Which cubic operators a lower bound can do without

Example 1: the cation C₂H₂N⁺ (SMILES [CH+]=C=N), in 6-31G

The cation C₂H₂N⁺ (SMILES [CH+]=C=N, with its heavy atoms numbered from the left). Its nuclei are fixed at these points, in Å:
C1 0 0 1.3
C2 0 0 0.024
N 0 0 −1.163
H4 0 0 2.367
H5 0 0 −2.168
We keep 14 electrons in 28 localized RHF/6-31G orbitals, and freeze 6 core electrons. Filled in Hartree–Fock: 1 = σ(C1–C2), 2 = πx(C1–C2), 3 = σ(C1–H4), 4 = σ(C2–N), 5 = πy(C2–N), 6 = πx(C2–N), 7 = σ(N–H5). Empty: 8 = py(C1), 9 = σ*(C1–C2), 10 = πx*(C1–C2–N), 11 = σ*(C1–H4), 12 = πy*(C2–N), 13 = σ*(C2–N), 14 = σ*(N–H5). Outer (empty, and beyond the valence shells): 15–18 = s, px, py, pz on C1; 19–22 = s, px, py, pz on C2; 23–26 = s, px, py, pz on N; 27 = s on H4; 28 = s on H5.

H is the Hamiltonian in these orbitals, defined by its integrals rounded to doubles, and E₀ is its lowest singlet energy, in this finite basis and not the continuum. Energies are in millihartree, measured from the Hartree–Fock energy, rounded to −130.83165 hartree. Hartree–Fock means the solution that our iterations reach, which need not be the lowest. Bounds are proved, rounding errors included, and other numbers are only computed. The bounds are rounded outwards, and the windows between them come from the printed numbers. A solve can stop short of its optimum, usually by under 0.1 millihartree, so two solves of the same program can differ slightly.

A lower bound L comes from a semidefinite program that writes H − L as a sum of squares, plus terms that vanish at this electron number and spin. The P, Q and G conditions supply the squares O†O in which O is a sum of terms a_p a_q (P), of terms a†_p a†_q (Q), or of terms a†_p a_q and a constant (G). The T2′ condition supplies (C + u)†(C + u) + (C + v)(C + v)†, whose three-body parts cancel. Here C is a sum of cubic terms a†_p a_q a_r, and u and v are sums of single annihilators. We use the doublet part of T2′, in which C has spin ½ and is a sum of terms E_pq a_r, where E_pq = a†_p↑ a_q↑ + a†_p↓ a_q↓. The dual program minimizes the energy over one- and two-electron density matrices that give the vanishing terms a zero mean and no allowed square a negative one. No real state need have these relaxed density matrices. A square's mean is a quadratic form in its coefficients, so each condition says that this form's matrix has no negative eigenvalue. To write it, we normal-order the terms with respect to Hartree–Fock, and count distinct products of spin-orbital operators as orthonormal.

An upper bound comes from a trial state, for which we try two or more choices of orbitals and starting point, suggested by a rough solve with T2′, and keep the most promising. Apart from the bound, we compute the state's second-order perturbation correction, from a random sample of its terms if there are too many to sum.

A selected-CI trial state of about 1 million determinants in localized orbitals gives E₀ ≤ −299.2, and second-order perturbation theory would lower its energy by 2.5. P, Q and G give E₀ ≥ −426.8, so the window between the bounds is 127.6 wide.

The whole T2′ matrix has rows for 28³ = 21952 index triples pqr. It gives E₀ ≥ −311.4, a window of 12.2. We now shrink it. Each round tries removing each of several sets of triples, solves again, and keeps the removal that loses least per triple. We stop after 11 rounds, or sooner if we have lost 40% of the whole matrix's gain or have fewer than four candidates.

The sets are built from these groups of orbitals. A group's change in occupation is the sum of |occupation − Hartree–Fock occupation| over its orbitals.
group | orbitals | change in occupation in the trial state
σ(C1–C2) | 1, 9 | 0.041
πx(C1–C2) | 2 | 0.716
σ(C1–H4) | 3, 11 | 0.044
σ(C2–N) | 4, 13 | 0.042
π(C2–N) | 5, 6, 12 | 0.854
σ(N–H5) | 7, 14 | 0.043
py(C1) | 8 | 0.677
πx(C1–C2–N) | 10 | 0.071
outer(heavy atoms) | 15–26 | 0.047
outer(H) | 27, 28 | 0.004

Two measures of a set come from the present certificate, before any new solve. Its weight is its share of the squared coefficients of all the cubic terms. Its deletion cost is the mean that the squares would have at the relaxed density matrices, where they now vanish, if we just deleted those terms.

We consider the sets of triples with at least k indices in a union of up to k groups, for k = 1, 2 or 3. A round's candidates are those that hold between 5% and 60% of the remaining triples, counting as one any that would remove the same triples. We measure them all, or a random 50 if there are more. If there are more than eight, we try the five with the lowest ratio of deletion cost to (triples removed)^1.5, and three others at random.

Round 1, with 21952 triples. We try 8 of the 83 candidates.
set | triples | weight | deletion cost
(a) all three indices in outer(heavy atoms) | 1728 | 2.9% | 0.65
(b) at least two indices in outer(heavy atoms) | 8640 | 32% | 11.8
(c) at least one index in outer(H) | 4376 | 16% | 5.7
(d) at least two indices in σ(C1–H4) ∪ π(C2–N) | 1850 | 18% | 102
(e) all three indices in σ(C2–N) ∪ outer(heavy atoms) | 2744 | 7.4% | 9.3
(f) all three indices in πx(C1–C2–N) ∪ outer(heavy atoms) | 2197 | 5.3% | 1.7
(g) all three indices in outer(heavy atoms) ∪ outer(H) | 2744 | 4.9% | 0.82
(h) all three indices in σ(C2–N) ∪ outer(heavy atoms) ∪ outer(H) | 4096 | 10% | 9.8
Losses (here and below, from the unrounded bounds), smallest first: (a) 0.20, (g) 0.23, (f) 0.51, (c) 5.1, (e) 5.3, (h) 5.7, (b) 8.8, (d) 45.6.
We remove (g), which leaves E₀ ≥ −311.6, a window of 12.4.

Round 2, with 19208 triples. We try 8 of the 75 candidates.
set | triples | weight | deletion cost
(a) at least two indices in outer(heavy atoms) | 6048 | 31% | 11.2
(b) at least one index in outer(H) | 3360 | 14% | 5.7
(c) at least two indices in σ(C1–C2) ∪ outer(heavy atoms) | 8384 | 39% | 32.5
(d) at least two indices in σ(C2–N) ∪ outer(heavy atoms) | 8384 | 39% | 35.3
(e) at least two indices in πx(C1–C2–N) ∪ outer(heavy atoms) | 7210 | 36% | 20.9
(f) all three indices in πx(C1–C2) ∪ σ(C1–H4) ∪ outer(heavy atoms) | 1647 | 14% | 25.4
(g) all three indices in πx(C1–C2) ∪ py(C1) ∪ outer(heavy atoms) | 1016 | 10% | 21.4
(h) all three indices in σ(N–H5) ∪ πx(C1–C2–N) ∪ outer(heavy atoms) | 1647 | 9.4% | 15.1
Losses, smallest first: (g) 4.4, (b) 5.1, (h) 6.0, (f) 8.4, (a) 8.6, (e) 15.0, (c) 27.6, (d) 28.9.
We remove (a), which leaves E₀ ≥ −320.2, a window of 21.0.

Round 3, with 13160 triples. We try 8 of the 54 candidates.
set | triples | weight | deletion cost
(a) at least one index in σ(C1–C2) | 3512 | 18% | 38.9
(b) at least one index in π(C2–N) | 5031 | 31% | 118
(c) at least one index in σ(N–H5) | 3512 | 26% | 35.8
(d) at least two indices in σ(C1–C2) ∪ σ(N–H5) | 1216 | 19% | 32.1
(e) at least two indices in σ(C1–C2) ∪ outer(heavy atoms) | 2336 | 13% | 20.7
(f) at least two indices in σ(C1–H4) ∪ σ(N–H5) | 1216 | 25% | 36.1
(g) at least two indices in πx(C1–C2–N) ∪ outer(heavy atoms) | 1162 | 5.0% | 7.6
(h) at least two indices in outer(heavy atoms) ∪ outer(H) | 2184 | 22% | 1.9
Losses, smallest first: (h) 1.9, (g) 6.5, (e) 19.0, (f) 23.1, (d) 24.4, (c) 31.4, (a) 45.3, (b) 77.2.
We remove (h), which leaves E₀ ≥ −322.1, a window of 22.9.

Round 4, with 10976 triples. We try 8 of the 61 candidates.
set | triples | weight | deletion cost
(a) at least one index in σ(C1–H4) | 3200 | 24% | 31.7
(b) at least one index in σ(C2–N) | 3200 | 27% | 42.8
(c) at least one index in σ(N–H5) | 3200 | 25% | 35.1
(d) at least one index in outer(H) | 1176 | 5.7% | 4.0
(e) at least two indices in πx(C1–C2) ∪ π(C2–N) | 1216 | 17% | 107
(f) at least two indices in πx(C1–C2–N) ∪ outer(heavy atoms) | 1018 | 6.2% | 7.7
(g) all three indices in πx(C1–C2) ∪ π(C2–N) ∪ outer(heavy atoms) | 640 | 8.0% | 57.8
(h) all three indices in σ(C1–H4) ∪ π(C2–N) ∪ outer(heavy atoms) | 1025 | 14% | 44.3
Losses, smallest first: (d) 3.9, (f) 6.3, (h) 21.3, (g) 24.2, (a) 30.2, (c) 31.0, (b) 44.8, (e) 51.9.
We remove (d), which leaves E₀ ≥ −326.0, a window of 26.8.

Round 5, with 9800 triples. We try 8 of the 55 candidates.
set | triples | weight | deletion cost
(a) at least one index in σ(C1–C2) | 2888 | 23% | 38.2
(b) at least one index in σ(C1–H4) | 2888 | 21% | 27.5
(c) at least one index in σ(N–H5) | 2888 | 25% | 31.4
(d) at least two indices in σ(C1–C2) ∪ outer(heavy atoms) | 2024 | 17% | 20.4
(e) at least two indices in σ(C1–H4) ∪ πx(C1–C2–N) | 648 | 15% | 20.5
(f) at least two indices in σ(C1–H4) ∪ outer(heavy atoms) | 2024 | 17% | 18.7
(g) at least two indices in πx(C1–C2–N) ∪ outer(heavy atoms) | 1012 | 6.5% | 7.3
(h) all three indices in σ(C2–N) ∪ σ(N–H5) ∪ outer(heavy atoms) | 640 | 18% | 19.7
Losses, smallest first: (g) 6.3, (h) 13.2, (f) 14.3, (e) 16.0, (d) 18.9, (b) 29.0, (c) 29.4, (a) 44.0.
We remove (g), which leaves E₀ ≥ −332.2, a window of 33.0.

Round 6, with 8788 triples. We try 8 of the 49 candidates.
set | triples | weight | deletion cost
(a) at least one index in πx(C1–C2) | 1444 | 15% | 61.3
(b) at least one index in σ(C1–H4) | 2738 | 22% | 27.1
(c) at least one index in σ(N–H5) | 2738 | 27% | 30.4
(d) at least two indices in σ(C1–C2) ∪ outer(heavy atoms) | 1880 | 17% | 18.6
(e) at least two indices in σ(C1–H4) ∪ outer(heavy atoms) | 1880 | 19% | 18.1
(f) at least two indices in σ(C2–N) ∪ outer(heavy atoms) | 1880 | 18% | 20.1
(g) all three indices in σ(C1–C2) ∪ σ(C1–H4) ∪ outer(heavy atoms) | 640 | 17% | 18.4
(h) all three indices in πx(C1–C2) ∪ π(C2–N) ∪ outer(heavy atoms) | 640 | 7.9% | 46.7
Losses, smallest first: (g) 11.9, (e) 13.8, (d) 17.9, (f) 19.0, (h) 23.5, (b) 27.8, (c) 27.9, (a) 36.6.
We remove (e), which leaves E₀ ≥ −346.1, a window of 46.9.

Round 7, with 6908 triples. We try 8 of the 54 candidates.
set | triples | weight | deletion cost
(a) at least one index in σ(C1–C2) | 2426 | 34% | 31.4
(b) at least one index in σ(C1–H4) | 858 | 9.6% | 7.8
(c) at least one index in σ(N–H5) | 2426 | 30% | 30.2
(d) at least one index in py(C1) | 1288 | 15% | 46.9
(e) at least two indices in σ(C1–C2) ∪ outer(heavy atoms) | 1592 | 22% | 16.4
(f) at least two indices in σ(C2–N) ∪ outer(heavy atoms) | 1592 | 21% | 20.0
(g) at least two indices in π(C2–N) ∪ py(C1) | 1120 | 23% | 84.7
(h) all three indices in π(C2–N) ∪ πx(C1–C2–N) ∪ outer(heavy atoms) | 378 | 5.9% | 34.3
Losses, smallest first: (b) 13.9, (e) 15.5, (h) 18.1, (f) 19.1, (d) 24.3, (c) 27.8, (a) 35.3, (g) 48.0.
We remove (e), which leaves E₀ ≥ −361.6, a window of 62.4.

Of the 115.4 that the whole matrix gains over P, Q and G, 88% of the triples keep 100%, 50% of the triples keep 91% and 24% of the triples keep 56%.

Example 2: cyanamide with its N1–C bond stretched to 2.80 Å, in 3-21G

The definitions and methods carry over from above, with every symbol now referring to this example.

Cyanamide (CH₂N₂, SMILES NC#N, with its heavy atoms numbered from the left), with its N1–C bond stretched from 1.32 to 2.80 Å. Its nuclei are fixed at these points, in Å:
N1 −1.974 0.12 0
C 0.821 −0.04 0
N3 1.967 −0.043 0
H4 −2.44 −0.15 −0.853
H5 −2.44 −0.15 0.853
We keep 16 electrons in 28 localized RHF/3-21G orbitals, and freeze 6 core electrons. Filled in Hartree–Fock: 1 = sp(N1), 2 = σ(N1–C), 3 = σ(N1–H4), 4 = σ(N1–H5), 5 = σ(C–N3), 6 = πz(C–N3), 7 = π(C–N3), 8 = sp(N3). Empty: 9 = σ*(N1–C), 10 = σ*(N1–H4), 11 = σ*(N1–H5), 12 = σ*(C–N3), 13 = πz*(C–N3), 14 = π*(C–N3). Outer (empty, and beyond the valence shells): 15–18 = s, px, py, pz on N1; 19–22 = s, px, py, pz on C; 23–26 = s, px, py, pz on N3; 27 = s on H4; 28 = s on H5.

Energies are in millihartree, measured from the Hartree–Fock energy, rounded to −146.78664 hartree.

A selected-CI trial state of about 500,000 determinants in natural orbitals gives E₀ ≤ −441.1, and second-order perturbation theory would lower its energy by 5.0. P, Q and G give E₀ ≥ −539.4, so the window between the bounds is 98.3 wide.

The whole T2′ matrix has rows for 28³ = 21952 index triples pqr. It gives E₀ ≥ −452.2, a window of 11.1. We now shrink it.

We sort the orbitals into classes: n = 1, 8 (filled, on one atom); f = 2–7 (other filled); e = 9–28 (empty). A pattern such as e†ne stands for the terms a†_p a_q a_r with p in e, one of q and r in n and the other in e.

We consider the patterns with a class for every index.

Round 1, with 21952 triples.
set | triples | weight | deletion cost
f†fe | 1440 | 7.8% | 44.9
f†ee | 2400 | 1.2% | 85.2
e†ne | 1600 | 14% | 26.6
e†fe | 4800 | 30% | 82.7
e†ee | 8000 | 30% | 47.6
Losses (here and below, from the unrounded bounds), smallest first: f†fe 5.2, f†ee 5.2, e†ne 6.5, e†ee 8.3, e†fe 18.0.
We remove e†ee, which leaves E₀ ≥ −460.5, a window of 19.4.

Round 2, with 13952 triples.
set | triples | weight | deletion cost
n†ee | 800 | 0.1% | 5.5
f†fe | 1440 | 3.8% | 36.4
f†ee | 2400 | 0.4% | 25.7
e†ne | 1600 | 18% | 25.7
e†ff | 720 | 1.4% | 101
e†fe | 4800 | 57% | 87.4
Losses, smallest first: n†ee 2.2, f†ee 5.2, f†fe 6.4, e†ne 9.5, e†ff 19.9, e†fe 25.2.
We remove f†ee, which leaves E₀ ≥ −465.7, a window of 24.6.

Round 3, with 11552 triples.
set | triples | weight | deletion cost
n†ee | 800 | 0.1% | 4.0
f†fe | 1440 | 4.4% | 32.5
e†ne | 1600 | 17% | 23.3
e†ff | 720 | 1.6% | 101
e†fe | 4800 | 56% | 87.1
Losses, smallest first: n†ee 2.0, f†fe 7.0, e†ne 10.6, e†ff 26.5, e†fe 29.0.
We remove n†ee, which leaves E₀ ≥ −467.7, a window of 26.6.

Round 4, with 10752 triples.
set | triples | weight | deletion cost
f†fe | 1440 | 4.7% | 33.0
e†ne | 1600 | 17% | 22.9
e†ff | 720 | 1.6% | 101
e†fe | 4800 | 55% | 85.6
Losses, smallest first: f†fe 7.3, e†ne 10.8, e†ff 26.9, e†fe 28.6.
We remove f†fe, which leaves E₀ ≥ −475.0, a window of 33.9.

Round 5, with 9312 triples.
set | triples | weight | deletion cost
n†fe | 480 | 1.2% | 4.2
f†ne | 480 | 1.4% | 13.2
e†nf | 480 | 0.7% | 36.4
e†ne | 1600 | 28% | 31.4
e†ff | 720 | 1.5% | 88.1
e†fe | 4800 | 49% | 51.5
Losses, smallest first: f†ne 2.3, n†fe 2.4, e†ne 11.5, e†nf 18.9, e†fe 31.2, e†ff 32.2.
We remove f†ne, which leaves E₀ ≥ −477.3, a window of 36.2.

Round 6, with 8832 triples.
set | triples | weight | deletion cost
n†fe | 480 | 1.5% | 3.9
e†nf | 480 | 0.6% | 26.0
e†ne | 1600 | 22% | 13.6
e†ff | 720 | 1.8% | 87.6
e†fe | 4800 | 57% | 50.7
Losses, smallest first: n†fe 2.8, e†ne 11.0, e†nf 19.5, e†fe 30.8, e†ff 32.9.
We remove n†fe, which leaves E₀ ≥ −480.1, a window of 39.0.

Round 7, with 8352 triples.
set | triples | weight | deletion cost
e†nf | 480 | 0.6% | 24.9
e†ne | 1600 | 23% | 13.8
e†ff | 720 | 1.8% | 84.2
e†fe | 4800 | 58% | 47.1
Losses, smallest first: e†ne 11.7, e†nf 20.2, e†fe 30.2, e†ff 32.7.
We remove e†fe, which leaves E₀ ≥ −510.3, a window of 69.2.

Of the 87.2 that the whole matrix gains over P, Q and G, 64% of the triples keep 90% and 16% of the triples keep 33%.

Example 3: diaziridine with its C–N3 bond stretched to 1.60 Å, in the valence orbitals of 6-31G

The definitions and methods carry over from above, with every symbol now referring to this example.

Diaziridine (CH₄N₂, SMILES C1NN1, with its heavy atoms numbered from the left), with its C–N3 bond stretched from 1.43 to 1.60 Å. Its nuclei are fixed at these points, in Å:
C 0.007 −0.239 0.827
N2 −0.197 0.775 −0.157
N3 0.193 −0.5 −0.74
H4 −0.879 −0.666 1.269
H5 0.932 −0.304 1.378
H6 0.587 1.423 −0.231
H7 −0.651 −0.946 −1.1
We keep 18 electrons in 16 localized RHF/6-31G valence orbitals, freeze 6 core electrons and leave out everything beyond the span of the intrinsic atomic orbitals (built on a minimal ANO-RCC basis). Filled in Hartree–Fock: 1 = σ(C–N2), 2 = σ(C–N3), 3 = σ(C–H4), 4 = σ(C–H5), 5 = sp(N2), 6 = σ(N2–N3), 7 = σ(N2–H6), 8 = sp(N3), 9 = σ(N3–H7). Empty: 10 = σ*(C–N2), 11 = σ*(C–N3), 12 = σ*(C–H4), 13 = σ*(C–H5), 14 = σ*(N2–N3), 15 = σ*(N2–H6), 16 = σ*(N3–H7).

Energies are in millihartree, measured from the Hartree–Fock energy, rounded to −148.89749 hartree.

A selected-CI trial state of about 1 million determinants in localized orbitals gives E₀ ≤ −205.2, and second-order perturbation theory would lower its energy by 0.07. P, Q and G give E₀ ≥ −263.3, so the window between the bounds is 58.1 wide.

The whole T2′ matrix has rows for 16³ = 4096 index triples pqr. It gives E₀ ≥ −207.1, a window of 1.9. We now shrink it.

We sort the orbitals into classes: b = 3, 4, 7, 9 (filled bonds to H); B = 12, 13, 15, 16 (empty antibonds to H); f = 1, 2, 5, 6, 8 (other filled); e = 10, 11, 14 (other empty). A pattern such as e†be stands for the terms a†_p a_q a_r with p in e, one of q and r in b and the other in e, and ∗ is any orbital.

We consider the patterns with at most one ∗.

Round 1, with 4096 triples. We try 8 of the 25 candidates.
set | triples | weight | deletion cost
b†b∗ | 448 | 26% | 10.0
b†f∗ | 540 | 9.7% | 3.7
B†b∗ | 448 | 8.8% | 29.0
f†b∗ | 560 | 5.4% | 1.9
f†f∗ | 675 | 26% | 8.1
e†B∗ | 336 | 2.4% | 1.2
∗†bB | 512 | 16% | 5.6
∗†Bf | 640 | 11% | 4.2
Losses (here and below, from the unrounded bounds), smallest first: e†B∗ 0.36, f†b∗ 0.65, b†f∗ 0.74, ∗†Bf 1.1, ∗†bB 1.7, B†b∗ 1.9, b†b∗ 2.1, f†f∗ 4.4.
We remove e†B∗, which leaves E₀ ≥ −207.5, a window of 2.3.

Round 2, with 3760 triples. We try 8 of the 26 candidates.
set | triples | weight | deletion cost
b†b∗ | 448 | 29% | 12.0
b†f∗ | 540 | 12% | 5.0
f†bf | 200 | 2.9% | 1.1
f†b∗ | 560 | 5.8% | 2.4
f†Bf | 200 | 1.2% | 0.33
∗†bf | 640 | 13% | 17.4
∗†Bf | 520 | 11% | 4.8
∗†fe | 480 | 15% | 7.2
Losses, smallest first: f†Bf 0.26, f†bf 0.30, f†b∗ 0.82, b†f∗ 1.1, ∗†Bf 1.2, ∗†bf 2.4, b†b∗ 2.5, ∗†fe 4.1.
We remove f†Bf, which leaves E₀ ≥ −207.7, a window of 2.5.

Round 3, with 3560 triples. We try 8 of the 25 candidates.
set | triples | weight | deletion cost
b†f∗ | 540 | 13% | 5.5
B†b∗ | 448 | 7.6% | 30.1
B†e∗ | 348 | 8.9% | 4.2
f†bf | 200 | 3.2% | 1.1
f†b∗ | 560 | 5.9% | 2.2
e†b∗ | 240 | 1.8% | 8.1
e†e∗ | 189 | 8.0% | 5.8
∗†fe | 480 | 15% | 7.2
Losses, smallest first: f†bf 0.42, f†b∗ 0.95, b†f∗ 1.3, B†e∗ 1.9, e†b∗ 1.9, e†e∗ 2.7, B†b∗ 2.9, ∗†fe 4.5.
We remove f†b∗, which leaves E₀ ≥ −208.7, a window of 3.5.

Round 4, with 3000 triples. We try 8 of the 27 candidates.
set | triples | weight | deletion cost
b†Bf | 160 | 2.1% | 1.1
b†f∗ | 540 | 14% | 5.7
b†e∗ | 348 | 13% | 13.2
B†e∗ | 348 | 11% | 5.1
f†B∗ | 200 | 0.4% | 9.3
e†e∗ | 189 | 6.6% | 5.0
∗†Bf | 320 | 10% | 5.0
∗†fe | 480 | 15% | 7.1
Losses, smallest first: b†Bf 0.91, ∗†Bf 1.6, B†e∗ 2.3, b†f∗ 2.9, e†e∗ 2.9, b†e∗ 4.3, f†B∗ 4.6, ∗†fe 5.9.
We remove ∗†Bf, which leaves E₀ ≥ −210.3, a window of 5.1.

Round 5, with 2680 triples. We try 8 of the 26 candidates.
set | triples | weight | deletion cost
b†bf | 160 | 1.1% | 0.28
b†f∗ | 380 | 4.5% | 1.2
B†f∗ | 380 | 1.0% | 7.5
f†fe | 150 | 14% | 6.0
∗†bf | 440 | 1.6% | 11.2
∗†Be | 312 | 16% | 22.3
∗†ff | 400 | 8.0% | 27.5
∗†fe | 480 | 19% | 8.3
Losses, smallest first: b†bf 0.45, f†fe 1.6, b†f∗ 1.9, B†f∗ 3.6, ∗†bf 4.6, ∗†ff 4.6, ∗†fe 6.0, ∗†Be 7.6.
We remove b†bf, which leaves E₀ ≥ −210.7, a window of 5.5.

Round 6, with 2520 triples. We try 8 of the 27 candidates.
set | triples | weight | deletion cost
b†f∗ | 220 | 4.2% | 1.1
b†e∗ | 348 | 20% | 17.2
B†b∗ | 448 | 10% | 27.1
B†B∗ | 288 | 30% | 14.7
B†f∗ | 380 | 1.1% | 7.5
B†e∗ | 348 | 17% | 9.3
f†f∗ | 275 | 20% | 7.9
∗†fe | 480 | 20% | 8.7
Losses, smallest first: b†f∗ 1.4, B†e∗ 2.8, B†B∗ 3.5, B†f∗ 3.9, f†f∗ 4.0, B†b∗ 4.7, b†e∗ 5.2, ∗†fe 6.5.
We remove b†f∗, which leaves E₀ ≥ −212.1, a window of 6.9.

Round 7, with 2300 triples. We try 8 of the 30 candidates.
set | triples | weight | deletion cost
B†fe | 120 | 0.8% | 0.24
B†f∗ | 380 | 1.1% | 7.0
B†e∗ | 348 | 18% | 8.7
f†Be | 120 | 0.4% | 8.6
f†ff | 125 | 4.2% | 1.4
e†b∗ | 240 | 0.8% | 6.5
∗†fe | 360 | 19% | 8.8
∗†ee | 144 | 7.3% | 44.0
Losses, smallest first: B†fe 0.95, f†ff 1.0, B†e∗ 2.9, e†b∗ 3.6, B†f∗ 4.0, f†Be 5.5, ∗†fe 5.5, ∗†ee 6.0.
We remove B†fe, which leaves E₀ ≥ −213.1, a window of 7.9.

Round 8, with 2180 triples. We try 8 of the 29 candidates.
set | triples | weight | deletion cost
b†B∗ | 288 | 14% | 33.7
B†B∗ | 288 | 32% | 13.8
B†f∗ | 260 | 0.3% | 6.5
f†ff | 125 | 3.9% | 1.4
f†f∗ | 275 | 21% | 8.2
f†e∗ | 315 | 19% | 52.9
e†b∗ | 240 | 0.9% | 6.7
∗†be | 264 | 18% | 8.5
Losses, smallest first: f†ff 1.0, ∗†be 2.5, B†f∗ 3.0, B†B∗ 3.5, e†b∗ 3.8, f†f∗ 4.3, b†B∗ 6.4, f†e∗ 10.3.
We remove f†ff, which leaves E₀ ≥ −214.1, a window of 8.9.

Round 9, with 2055 triples. We try 8 of the 27 candidates.
set | triples | weight | deletion cost
b†b∗ | 288 | 33% | 14.1
b†B∗ | 288 | 14% | 35.3
B†f∗ | 260 | 0.3% | 6.2
e†b∗ | 240 | 1.0% | 6.8
e†e∗ | 189 | 7.5% | 5.4
∗†bB | 256 | 20% | 8.4
∗†be | 264 | 19% | 8.6
∗†Be | 312 | 18% | 23.2
Losses, smallest first: ∗†be 2.7, B†f∗ 3.1, b†b∗ 3.3, ∗†bB 3.3, e†b∗ 4.0, e†e∗ 4.1, b†B∗ 7.5, ∗†Be 9.6.
We remove ∗†be, which leaves E₀ ≥ −216.8, a window of 11.6.

Round 10, with 1791 triples. We try 8 of the 30 candidates.
set | triples | weight | deletion cost
b†b∗ | 192 | 31% | 6.3
B†Be | 96 | 2.6% | 0.61
B†B∗ | 288 | 35% | 6.6
B†f∗ | 260 | 0.6% | 6.2
B†e∗ | 132 | 3.7% | 0.88
e†fe | 90 | 2.9% | 1.1
∗†bb | 176 | 9.4% | 16.7
∗†fe | 240 | 19% | 5.2
Losses, smallest first: B†Be 1.1, e†fe 1.4, B†e∗ 1.6, b†b∗ 2.4, ∗†bb 2.7, B†f∗ 3.1, B†B∗ 3.8, ∗†fe 5.9.
We remove B†Be, which leaves E₀ ≥ −217.9, a window of 12.7.

Round 11, with 1695 triples. We try 8 of the 28 candidates.
set | triples | weight | deletion cost
B†bf | 160 | 0.3% | 3.6
B†ff | 100 | 0.1% | 1.2
B†f∗ | 260 | 0.4% | 4.9
f†e∗ | 315 | 24% | 49.7
e†fe | 90 | 2.6% | 0.89
∗†bB | 256 | 38% | 8.1
∗†bf | 280 | 0.8% | 8.5
∗†Be | 216 | 1.3% | 14.2
Losses, smallest first: B†ff 1.1, e†fe 1.4, B†bf 2.1, B†f∗ 2.7, ∗†bB 3.7, ∗†bf 4.1, ∗†Be 9.5, f†e∗ 14.8.
We remove B†f∗, which leaves E₀ ≥ −220.6, a window of 15.4.

Of the 56.2 that the whole matrix gains over P, Q and G, 73% of the triples keep 97%, 53% of the triples keep 89% and 35% of the triples keep 76%.

Example 4: Zn(CN)H₂⁻ with its C–N bond stretched to 1.75 Å (singlet), in the valence orbitals of 6-31G

The definitions and methods carry over from above, with every symbol now referring to this example.

Zn(CN)H₂⁻, trigonal planar at the metal, with its C–N bond stretched from 1.17 to 1.75 Å. Its nuclei are fixed at these points, in Å:
Zn 0 0 −0.786
C 0 0 1.114
N 0 0 2.864
H4 0 1.368 −1.576
H5 0 −1.368 −1.576
We keep 24 electrons in 19 localized RHF/6-31G valence orbitals, freeze 22 core electrons and leave out everything beyond the span of the intrinsic atomic orbitals (built on a minimal ANO-RCC basis, with the valence p shell on Zn). Filled in Hartree–Fock: 1 = dxz(Zn), 2 = dxy(Zn), 3 = d(Zn), 4 = d′(Zn), 5 = dyz(Zn), 6 = σ(Zn–C), 7 = σ(Zn–H4), 8 = σ(Zn–H5), 9 = σ(C–N), 10 = πx(C–N), 11 = s(N), 12 = py(N). Empty: 13 = px(Zn), 14 = σ*(Zn–C), 15 = σ*(Zn–H4), 16 = σ*(Zn–H5), 17 = py(C), 18 = σ*(C–N), 19 = πx*(C–N).

Energies are in millihartree, measured from the Hartree–Fock energy, rounded to −1870.63103 hartree.

A selected-CI trial state of about 2 million determinants in natural orbitals gives E₀ ≤ −268.7, and second-order perturbation theory would lower its energy by 0.03. P, Q and G give E₀ ≥ −325.3, so the window between the bounds is 56.6 wide.

The whole T2′ matrix has rows for 19³ = 6859 index triples pqr. It gives E₀ ≥ −275.1, a window of 6.4. We now shrink it.

The sets are built from these groups of orbitals. A group's change in occupation is the sum of |occupation − Hartree–Fock occupation| over its orbitals.
group | orbitals | change in occupation in the trial state
filled(Zn) | 1–5 | 0.006
σ(Zn–C) | 6, 14 | 0.047
Zn–H bonds | 7, 8, 15, 16 | 0.111
σ(C–N) | 9, 18 | 0.181
πx(C–N) | 10, 19 | 0.815
filled(N) | 11, 12 | 0.452
px(Zn) | 13 | 0.014
py(C) | 17 | 0.439

We consider the sets of triples with at least k indices in a union of up to k groups, for k = 1, 2 or 3.

Round 1, with 6859 triples. We try 8 of the 77 candidates.
set | triples | weight | deletion cost
(a) at least two indices in filled(Zn) | 1175 | 30% | 1.8
(b) at least two indices in filled(Zn) ∪ σ(Zn–C) | 2107 | 39% | 12.2
(c) at least two indices in filled(Zn) ∪ σ(C–N) | 2107 | 38% | 36.6
(d) all three indices in filled(Zn) ∪ πx(C–N) | 343 | 6.1% | 34.1
(e) all three indices in filled(Zn) ∪ filled(N) | 343 | 8.2% | 18.9
(f) at least two indices in filled(Zn) ∪ px(Zn) | 1620 | 34% | 4.3
(g) at least two indices in σ(Zn–C) ∪ px(Zn) | 459 | 11% | 13.7
(h) all three indices in filled(Zn) ∪ σ(Zn–C) ∪ px(Zn) | 512 | 22% | 5.0
Losses (here and below, from the unrounded bounds), smallest first: (e) 0.32, (a) 0.44, (d) 1.1, (h) 2.1, (f) 2.4, (b) 8.8, (g) 10.8, (c) 12.4.
We remove (a), which leaves E₀ ≥ −275.5, a window of 6.8.

Round 2, with 5684 triples. We try 8 of the 63 candidates.
set | triples | weight | deletion cost
(a) at least one index in filled(Zn) | 2940 | 8.6% | 2.6
(b) at least one index in σ(Zn–C) | 1796 | 38% | 21.1
(c) at least one index in py(C) | 952 | 14% | 134
(d) at least two indices in filled(Zn) ∪ σ(Zn–C) | 932 | 11% | 11.8
(e) at least two indices in filled(Zn) ∪ Zn–H bonds | 1984 | 13% | 23.2
(f) at least two indices in filled(Zn) ∪ px(Zn) | 445 | 2.6% | 2.2
(g) at least two indices in σ(C–N) ∪ filled(N) | 784 | 46% | 189
(h) at least two indices in σ(C–N) ∪ py(C) | 459 | 27% | 134
Losses, smallest first: (f) 1.9, (a) 4.1, (d) 8.3, (e) 10.9, (c) 13.7, (h) 17.3, (g) 19.1, (b) 30.9.
We remove (a), which leaves E₀ ≥ −279.6, a window of 10.9.

Round 3, with 2744 triples. We try 8 of the 55 candidates.
set | triples | weight | deletion cost
(a) at least one index in σ(Zn–C) | 1016 | 39% | 20.6
(b) at least two indices in Zn–H bonds | 544 | 14% | 17.6
(c) at least two indices in σ(Zn–C) ∪ Zn–H bonds | 1080 | 26% | 29.5
(d) at least two indices in Zn–H bonds ∪ σ(C–N) | 1080 | 32% | 51.1
(e) at least two indices in Zn–H bonds ∪ πx(C–N) | 1080 | 32% | 114
(f) at least two indices in Zn–H bonds ∪ px(Zn) | 800 | 17% | 20.7
(g) at least two indices in σ(C–N) ∪ πx(C–N) | 544 | 36% | 129
(h) all three indices in σ(Zn–C) ∪ Zn–H bonds ∪ filled(N) | 512 | 32% | 113
Losses, smallest first: (b) 8.9, (h) 10.6, (f) 12.1, (c) 18.8, (g) 22.1, (d) 24.6, (e) 26.4, (a) 29.4.
We remove (f), which leaves E₀ ≥ −291.8, a window of 23.1.

Round 4, with 1944 triples. We try 8 of the 56 candidates.
set | triples | weight | deletion cost
(a) at least one index in σ(Zn–C) | 866 | 45% | 18.0
(b) at least two indices in σ(C–N) | 152 | 18% | 29.1
(c) at least one index in σ(C–N) | 866 | 35% | 57.6
(d) at least one index in px(Zn) | 243 | 6.9% | 4.7
(e) at least two indices in σ(Zn–C) ∪ Zn–H bonds | 488 | 18% | 10.9
(f) at least two indices in Zn–H bonds ∪ σ(C–N) | 488 | 19% | 30.0
(g) at least two indices in Zn–H bonds ∪ py(C) | 232 | 7.7% | 42.3
(h) all three indices in Zn–H bonds ∪ πx(C–N) ∪ py(C) | 135 | 6.1% | 32.1
Losses, smallest first: (h) 3.5, (g) 4.6, (d) 5.8, (e) 9.5, (b) 12.9, (f) 15.2, (a) 24.0, (c) 27.2.
We remove (e), which leaves E₀ ≥ −301.3, a window of 32.6.

Of the 50.2 that the whole matrix gains over P, Q and G, 83% of the triples keep 99%, 40% of the triples keep 91% and 21% of the triples keep 48%.